The best shape of cluster for the t–J model on the triangular lattice at n = 2/3

Spin-½ electrons move on an infinite two-dimensional lattice, and the operators c are projected so that no site is doubly occupied. The bond vectors, in the lattice basis, are (1,0), (0,1), (1,1). Each site has six bonds.

  H = Σ_bonds [−t T_ij + J(S_i·S_j − (1/4) n_i n_j)],

with T_ij = Σ_σ (c†_iσ c_jσ + h.c.), n_i = n_i↑ + n_i↓ and S_i the spin at i. Here t = 1 and J = 0.2. There are n = 2/3 electrons per site, and e is the ground-state energy per site.

Which of these clusters of eight sites gives the highest lower bound on e? Sites are named by position, so 10 is the site at (1,0).
  (a) 03 10 12 13 21 22 24 31
  (b) 00 02 11 12 20 21 23 32
  (c) 00 01 02 10 12 20 21 23
  (d) 00 01 02 10 11 22 23 32
  (e) 00 01 02 03 10 11 13 22
  (f) 01 02 03 10 11 12 20 21
  (g) 01 02 10 11 12 13 22 23
  (h) 00 01 02 11 12 21 22 23
  (i) 00 01 02 10 11 12 21 22

Bounds are rounded outwards (lower ones down, upper ones up). Gaps come from the printed numbers.

Averaging a ground state over the lattice's symmetries keeps its energy and gives equivalent terms equal means. So if a cluster operator h has the same total coefficient, for each type of term, as one cell of H − μ Σ n_i, then e − (2/3)μ = ⟨h⟩, which is at least the lowest level λ of h over all sectors of particle number and Sᶻ. Each bound has its own best μ, and a cluster's means refer to a mixture of the lowest states of h with the right density. A cell has three bonds, so with the sites numbered as listed, equal weights are:
cluster | bonds | shape | weight of a bond | of a site
(a) | 14 25 34 36 47 56 58 | tree | 3/7 | 1/8
(b) | 13 24 34 36 47 56 68 | tree | 3/7 | 1/8
(c) | 12 14 23 25 35 46 47 58 67 | two triangles, one dangling site | 1/3 | 1/8
(d) | 12 14 15 23 25 45 56 67 68 | two triangles, four dangling sites | 1/3 | 1/8
(e) | 12 15 16 23 26 34 37 47 56 68 | three triangles, one dangling site | 3/10 | 1/8
(f) | 12 15 16 23 26 45 47 48 56 58 78 | four triangles, one dangling site | 3/11 | 1/8
(g) | 12 14 15 25 26 34 45 47 56 57 58 68 78 | six triangles, one dangling site | 3/13 | 1/8
(h) | 12 14 23 24 25 35 45 46 47 57 58 67 78 | six triangles | 3/13 | 1/8
(i) | 12 14 15 23 25 26 36 45 47 56 57 58 68 78 | seven triangles | 3/14 | 1/8

Upper bounds come from trial states. Uncorrelated sites, filled at random, have energy −1/15. A Fermi sea with one fixed spin direction on each site (a net spin of 0.33 per site) gives e ≤ −0.7653. Separate strips holding 5/6 of the bonds, in matrix-product states of bond dimension 120, give e ≤ −1.0260. A gap is the distance from a lower bound to −1.0260, relative to the energy −1/15 + 1.0260 ≈ 0.9593 gained over the uncorrelated sites.

Each bound is at its best μ. N lists the particle numbers in one optimal mixture, with uncertified probabilities.
cluster | equal weights | optimized weights | gap | N | seconds
(a) | −1.8678 | −1.7667 | 77% | 5 (0.67), 6 (0.33) | 0.3
(b) | −1.8540 | −1.7051 | 71% | 5 (0.67), 6 (0.33) | 0.5
(c) | −1.8364 | −1.6970 | 70% | 5 (0.67), 6 (0.33) | 1
(d) | −1.7589 | −1.5558 | 55% | 5 (0.67), 6 (0.33) | 2
(e) | −1.7673 | −1.5551 | 55% | 5 (0.67), 6 (0.33) | 1
(f) | −1.7126 | −1.5238 | 52% | 4 (0.07), 5 (0.61), 6 (0.23), 7 (0.09) | 1
(g) | −1.4793 | −1.3558 | 34% | 5 (0.67), 6 (0.33) | 2
(h) | −1.4787 | −1.4051 | 40% | 5 (0.67), 6 (0.33) | 0.5
(i) | −1.4675 | −1.3506 | 34% | 5 (0.67), 6 (0.33) | 2

Cluster (i) is best either way. Here a cluster with more bonds always gives the better optimized bound. Reweighting helps (e) most, by 0.2122.

The weights of (a), at μ = 2.19, round to
  h = −0.99(T_14 + T_25 + T_47 + T_58)/4 − 1.33(T_34 + T_56)/2 − 0.68 T_36 + 0.15(S_1·S_4 + S_2·S_5 + S_4·S_7 + S_5·S_8)/4 + 0.31(S_3·S_4 + S_5·S_6)/2 + 0.14 S_3·S_6 + 0.65(n_1 n_4 + n_2 n_5 + n_4 n_7 + n_5 n_8)/4 − 0.51(n_3 n_4 + n_5 n_6)/2 − 0.29 n_3 n_6 − 0.79(n_1 + n_2 + n_7 + n_8)/4 − 0.26(n_3 + n_6)/2 − 1.14(n_4 + n_5)/2.
With 0, 1, 2, … electrons the lowest levels are about 0.00, −1.41, −2.48, −3.00, −3.18, −3.227, −3.227, −3.03, −2.61. The proved minimum gives e ≥ −3.2273 + 2.19 × 2/3 = −1.7673. A separate certificate, not shown, has less rounded coefficients, and its own minimum over all particle numbers gives −1.7667.

The weights of (g), at μ = 1.71, round to
  h = −0.11(T_12 + T_78)/2 − 0.12(T_14 + T_47)/2 − 0.89(T_15 + T_57)/2 − 0.87(T_25 + T_58)/2 − 0.1(T_26 + T_68)/2 − 0.02 T_34 − 0.45 T_45 − 0.44 T_56 − 0.08(S_1·S_2 + S_7·S_8)/2 − 0.09(S_1·S_4 + S_4·S_7)/2 + 0.27(S_1·S_5 + S_5·S_7)/2 + 0.29(S_2·S_5 + S_5·S_8)/2 − 0.08(S_2·S_6 + S_6·S_8)/2 + 0.14 S_4·S_5 + 0.15 S_5·S_6 + 0.11(n_1 n_2 + n_7 n_8)/2 + 0.11(n_1 n_4 + n_4 n_7)/2 − 0.16(n_1 n_5 + n_5 n_7)/2 − 0.15(n_2 n_5 + n_5 n_8)/2 + 0.11(n_2 n_6 + n_6 n_8)/2 − 0.03 n_3 n_4 − 0.07 n_4 n_5 − 0.07 n_5 n_6 − 0.4(n_1 + n_7)/2 − 0.4(n_2 + n_8)/2 + 0.01 n_3 − 0.2 n_4 − 0.52 n_5 − 0.2 n_6.
The levels are about 0.00, −1.50, −2.19, −2.36, −2.482, −2.496, −2.498, −2.486, −2.21. The proved minimum gives e ≥ −2.4978 + 1.71 × 2/3 = −1.3578. A separate certificate with less rounded coefficients gives −1.3558.

For (i), at μ = 1.71, h is the sum over rows of the coefficient times the average of the operators.
operators | equal share | mean at equal shares (uncertified) | optimized coefficient, rounded
T_ij, total −3:
  T_12, T_68 | 1/7 | 0.39 | −0.13
  T_14, T_78 | 1/7 | 0.48 | −0.11
  T_15, T_58 | 1/7 | 0.41 | −0.82
  T_23, T_36 | 1/7 | 0.52 | −0.09
  T_25, T_56 | 1/7 | 0.34 | −0.91
  T_26 | 1/14 | 0.55 | −0.1
  T_45, T_57 | 1/7 | 0.48 | −0.8
  T_47 | 1/14 | 0.46 | −0.04
S_i·S_j, total 0.6:
  S_1·S_2, S_6·S_8 | 1/7 | −0.06 | −0.08
  S_1·S_4, S_7·S_8 | 1/7 | −0.19 | −0.08
  S_1·S_5, S_5·S_8 | 1/7 | −0.08 | 0.27
  S_2·S_3, S_3·S_6 | 1/7 | −0.22 | −0.02
  S_2·S_5, S_5·S_6 | 1/7 | −0.05 | 0.31
  S_2·S_6 | 1/14 | −0.15 | −0.13
  S_4·S_5, S_5·S_7 | 1/7 | −0.12 | 0.36
  S_4·S_7 | 1/14 | −0.09 | −0.03
n_i n_j, total −0.15:
  n_1 n_2, n_6 n_8 | 1/7 | 0.42 | 0.1
  n_1 n_4, n_7 n_8 | 1/7 | 0.42 | 0.08
  n_1 n_5, n_5 n_8 | 1/7 | 0.36 | −0.23
  n_2 n_3, n_3 n_6 | 1/7 | 0.41 | 0.02
  n_2 n_5, n_5 n_6 | 1/7 | 0.34 | −0.13
  n_2 n_6 | 1/14 | 0.35 | 0.05
  n_4 n_5, n_5 n_7 | 1/7 | 0.33 | −0.11
  n_4 n_7 | 1/14 | 0.40 | 0.07
n_i, total −1.71:
  n_1, n_8 | 1/4 | 0.70 | −0.33
  n_2, n_6 | 1/4 | 0.64 | −0.52
  n_3 | 1/8 | 0.75 | −0.03
  n_4, n_7 | 1/4 | 0.66 | −0.39
  n_5 | 1/8 | 0.57 | −0.44
The levels are about 0.00, −1.43, −2.14, −2.32, −2.464, −2.492, −2.491, −2.468, −2.26. The proved minimum gives e ≥ −2.4918 + 1.71 × 2/3 = −1.3518. A separate certificate with less rounded coefficients gives −1.3506. Equal weights let ⟨T_26⟩ exceed ⟨T_25⟩ by 0.21, and the optimum brings both to about 0.41.

The gap 0.3246 of (i) splits among the terms of H by the difference of their uncertified means:
term | coefficient per site | mean in the bound | in the best trial state | part of the gap
T_ij | −3 | 0.4116 | 0.3059 | 0.3171
S_i·S_j | 0.6 | −0.0907 | −0.0754 | 0.0092
n_i n_j | −0.15 | 0.4095 | 0.4202 | −0.0016
These approximate parts add up to 0.3247.

Two shapes can share H, each adding its own λ. Pairing (i) with (a), (b), (c), (d), (e), (f), (g) or (h) gains nothing at this precision.

Result: −1.3506 ≤ e ≤ −1.0260, a gap of 34%. The lower bound comes from the separate certificate for cluster (i). The best mean-field energy found, −0.7653, is too high by 0.2607 to 0.5853.

With J tripled, the optimized bounds become (a) −2.0616, (b) −1.9955, (c) −2.0025, (d) −1.8402, (e) −1.8389, (f) −1.8107, (g) −1.5887, (h) −1.6654 and (i) −1.5863, so the lead is unchanged.